Levels of the one-dimensional well e^(−x²) − x²e^(−4x²), from integrals of the potential

On the whole line, H = −d²/dx² − g v(x), with v = e^(−x²) − x²e^(−4x²). Write its levels as −κ², with κ₁ > κ₂ > …. Bound κ₁ for g = 0.4, 1.2, 2.8, 5, 10 and 25, using only integrals of v and its derivatives. Relative errors are in brackets.

Bounds are rounded outwards (lower ones down, upper ones up). Percentages come from the printed numbers.

The Faddeev–Zakharov trace identities say that Σκ = I₁ + m₀, Σκ³ = I₃ − 3m₂, Σκ⁵ = I₅ + 5m₄ and Σκ⁷ = I₇ − 7m₆. The I are the Korteweg–de Vries integrals below, and mₙ = −∫₀^∞ kⁿ ln|t(k)| dk/π, where t is the transmission amplitude. Since |t| ≤ 1, the mₙ are moments of a positive measure, and dropping them gives bounds that alternate in direction.

Here v′ = (8x³ − 2x)e^(−4x²) − 2x e^(−x²) and v″ = (4x² − 2)e^(−x²) + (−2 + 40x² − 64x⁴)e^(−4x²). Over the whole line, and enclosed in interval arithmetic,
∫v = 15√π/16 ≈ 1.6616755
∫v² = 515√2 √π/1024 − √5 √π/25 ≈ 1.102125
∫v³ = (256 − 1152√6 + 9211√3)√π/27648 ≈ 0.8582828
∫v⁴ ≈ 0.71840857
∫v′² = 135√2 √π/256 − 4√5 √π/125 ≈ 1.19502828
∫vv′² = (1024 − 432√6 + 6879√3)√π/31104 ≈ 0.6770130
∫v″² = 153√2 √π/64 ≈ 5.992408

I₁ = (1/4)∫gv ≈ 0.4154189g
I₃ = (3/16)∫g²v² ≈ 0.2066484g²
I₅ = (5/32)∫(g³v³ − g²v′²/2) ≈ 0.1341067g³ − 0.09336158g²
I₇ = (35/256)∫(g⁴v⁴ − 2g³vv′² + g²v″²/5) ≈ 0.09821992g⁴ − 0.1851207g³ + 0.1638549g²

For g ≤ 2.8 there is exactly one level: I₁ > 0 requires one, a wall at x = 0 removes at most one, and a validated node count finds none on either side of it. So κ₁ lies above I₁ and I₅^(1/5) (if I₅ > 0), and below I₃^(1/3) and I₇^(1/7). Cauchy–Schwarz does better: m₂² ≤ m₀m₄ raises the lower bound, and m₄² ≤ m₂m₆ lowers the upper one. Errors are measured from the middle of the node count's interval.
- g = 0.4: the four integrals are about 0.166168, 0.0330637, −0.00635502 and 0.0168835. So κ₁ is above 0.166 (39%), and below 0.321 (18%) and 0.559 (105%). Cauchy–Schwarz leaves 0.211 (22%) to 0.307 (13%), and node counting gives 0.2720 < κ₁ < 0.2721.
- g = 1.2: the four integrals are about 0.498503, 0.297574, 0.0972957 and 0.119731. So κ₁ is above 0.498 (23%) and 0.627 (3.4%), and below 0.668 (2.9%) and 0.739 (14%). Cauchy–Schwarz leaves 0.635 (2.1%) to 0.661 (1.9%), and node counting gives 0.6489 < κ₁ < 0.6490.
- g = 2.8: the four integrals are about 1.163173, 1.620123, 2.211955 and 3.257999. So κ₁ is above 1.163 (0.93%) and 1.1720 (0.16%), and below 1.17450 (0.050%) and 1.1839 (0.85%). Cauchy–Schwarz leaves 1.1725 (0.12%) to 1.17409 (0.015%), and node counting gives 1.173915 < κ₁ < 1.173916.

With any number of levels, κ₁³ ≤ I₃, κ₁⁷ ≤ I₇ and κ₁² ≥ I₅/I₃. If κ₁³ has to exceed I₃/2, then κ₁⁵ + (I₃ − κ₁³)^(5/3) ≥ I₅ is stronger.
- g = 5: the four integrals are about 2.07709, 5.16621, 14.4293 and 42.3437. So κ₁ is below 1.729 (1.4%) and 1.7077 (0.12%), and above 1.671 (2.0%) and 1.7035 (0.13%). As I₁ exceeds the best upper bound, there are at least two levels. Node counting gives 1.70563 < κ₁ < 1.70564, and numerically κ ≈ 1.706 and 0.5469, whose cubes make up 99% of I₃.
- g = 10: the four integrals are about 4.15419, 20.6648, 124.771 and 813.464. So κ₁ is below 2.75 (5.8%) and 2.6048 (0.25%), and above 2.45 (5.7%) and 2.5961 (0.083%). As I₁ exceeds the best upper bound, there are at least two levels. Node counting gives 2.59825 < κ₁ < 2.59826, and numerically κ ≈ 2.598, 1.453 and 0.2176, whose cubes make up 99.8% of I₃.
- g = 25: the four integrals are about 10.3855, 129.155, 2037.07 and 35577.1. So κ₁ is below 5.06 (15%) and 4.469 (1.7%), and above 3.97 (9.7%). As I₁ exceeds twice the best upper bound, there are at least three levels. Node counting gives 4.3964 < κ₁ < 4.3965, and numerically κ ≈ 4.396, 3.223, 2.153 and 0.8506, whose cubes make up 99.9% of I₃.